A particle in a heptomino

· A · B C
D E F G ·

A to G are unit squares. Bound the lowest eigenvalue λ of the continuum −∇² in the lettered region, with ψ = 0 on its walls. How much does λ rise when one square is removed?

Bounds, including those on each rise, are rounded outwards (lower ones down, upper ones up). Gaps and rises come from the printed bounds.

Enlarging the region lowers λ, so the enclosing 5×2 box gives λ ≥ π²(1/25 + 1/4) ≥ 2.862. Rounding it into a disc of the same area 7 also lowers it (Faber–Krahn), so λ ≥ 2.4048²π/7 ≥ 2.595. Along a wall-to-wall chord of length ℓ, the kinetic energy is at least π²/ℓ² per unit probability. Summed over the axis-parallel chords through a point, 1/ℓ² is 1/16 + 1/4 = 5/16 in E and G; 1/4 + 1/4 = 1/2 in B; 1/16 + 1 = 17/16 in D and F; 1/4 + 1 = 5/4 in A and C. So λ ≥ 5π²/16 ≥ 3.084.

The inscribed 4×1 rectangle DEFG gives λ ≤ 17π²/16 ≤ 10.49. A better trial state mixes the normalized ground states of four rectangles, each extended by zero: u₁ on DEFG (4×1, level 10.49), u₂ on AE (1×2, level 12.34), u₃ on BC (2×1, level 12.34) and u₄ on BG (1×2, level 12.34). Where they overlap, (∫uᵢuⱼ, ∫∇uᵢ·∇uⱼ) is (0.347, 1.08) for u₁u₂; (0.144, 0.445) for u₁u₄; (0.360, 1.78) for u₃u₄. These are rounded to the safe side, and ψ = 10u₁ + 6u₂ + u₃ + 3u₄ has ∫ψ² ≥ 198.44 and ∫|∇ψ|² ≤ 1783.62, so λ ≤ 8.989.

Hersch's method gives each shared edge its own number p, and adds p∫ψ² over that edge to the energy on one side and −p∫ψ² on the other, which changes nothing in total. Each square then separates into intervals with these Robin coefficients at their ends (∞ at walls), and λ is at least the lowest square's level. The table gives each interval's two coefficients and its ground state, with rounded constants and coordinates measured within the square, and adds up the exact levels, each rounded down.

square | x ends: ground state | y ends: ground state | level ≥
A | (∞, ∞): sin(πx) | (−1.8, ∞): sinh(1.68(1−y)) | 9.86 − 2.82 = 7.04
B | (∞, 1.8): sin(2.25x) | (−0.2, ∞): sin(1.43(1−y)) | 5.04 + 2.05 = 7.09
C | (−1.8, ∞): sinh(1.68(1−x)) | (∞, ∞): sin(πy) | −2.82 + 9.86 = 7.04
D | (∞, −1.8): sinh(1.68x) | (∞, ∞): sin(πy) | −2.82 + 9.86 = 7.04
E | (1.8, 1): cos(1.48x − 0.88) | (∞, 1.8): sin(2.25y) | 2.18 + 5.04 = 7.22
F | (−1, −1.2): cosh(1.64x − 0.71) | (∞, ∞): sin(πy) | −2.70 + 9.86 = 7.16
G | (1.2, ∞): sin(2.09(1−x)) | (∞, 0.2): sin(1.69y) | 4.37 + 2.85 = 7.22

Hence λ ≥ 7.04, set by A, C and D. Subdividing tightens this. Each row below uses the optimal p on its grid for the lower bound, and Rayleigh–Ritz with piecewise biquadratic functions for the upper one. Graded parts grow as 1:3:5:… from both ends.

parts per side | numbers p | functions | lower | upper | gap/upper | time
1 | 6 | 13 | 7.16 | 8.28 | 14% | 5 ms
2 equal | 40 | 81 | 7.45 | 8.14 | 8.5% | 8 ms
4 equal | 192 | 385 | 7.73 | 8.07 | 4.2% | 20 ms
8 equal | 832 | 1665 | 7.88 | 8.04 | 2.0% | 80 ms
8 graded | 832 | 1665 | 7.956 | 8.026 | 0.87% | 80 ms
16 graded | 3456 | 6913 | 8.002 | 8.024 | 0.27% | 0.3 s

The certificate's 7.04 closes 80% of the gap between the chords' 3.084 and the upper bound 8.024.

Removing a square can only raise λ. The same method encloses the new level, here for five of the squares, favouring the well-occupied ones, beside the (uncertified) probability that each held before. Rises are measured from [8.002, 8.024].

removed | probability | lower | upper | rise
A | 12% | 8.545 | 8.587 | 6.4% to 7.4%
B, which cuts off C | 3.8% | 8.068 | 8.101 | 0.54% to 1.3%
D | 7.0% | 8.481 | 8.522 | 5.6% to 6.5%
E, which cuts off A and D | 55% | 8.626 | 8.669 | 7.5% to 8.4%
F, which cuts off ADE | 15% | 9.611 | 9.641 | 19% to 21%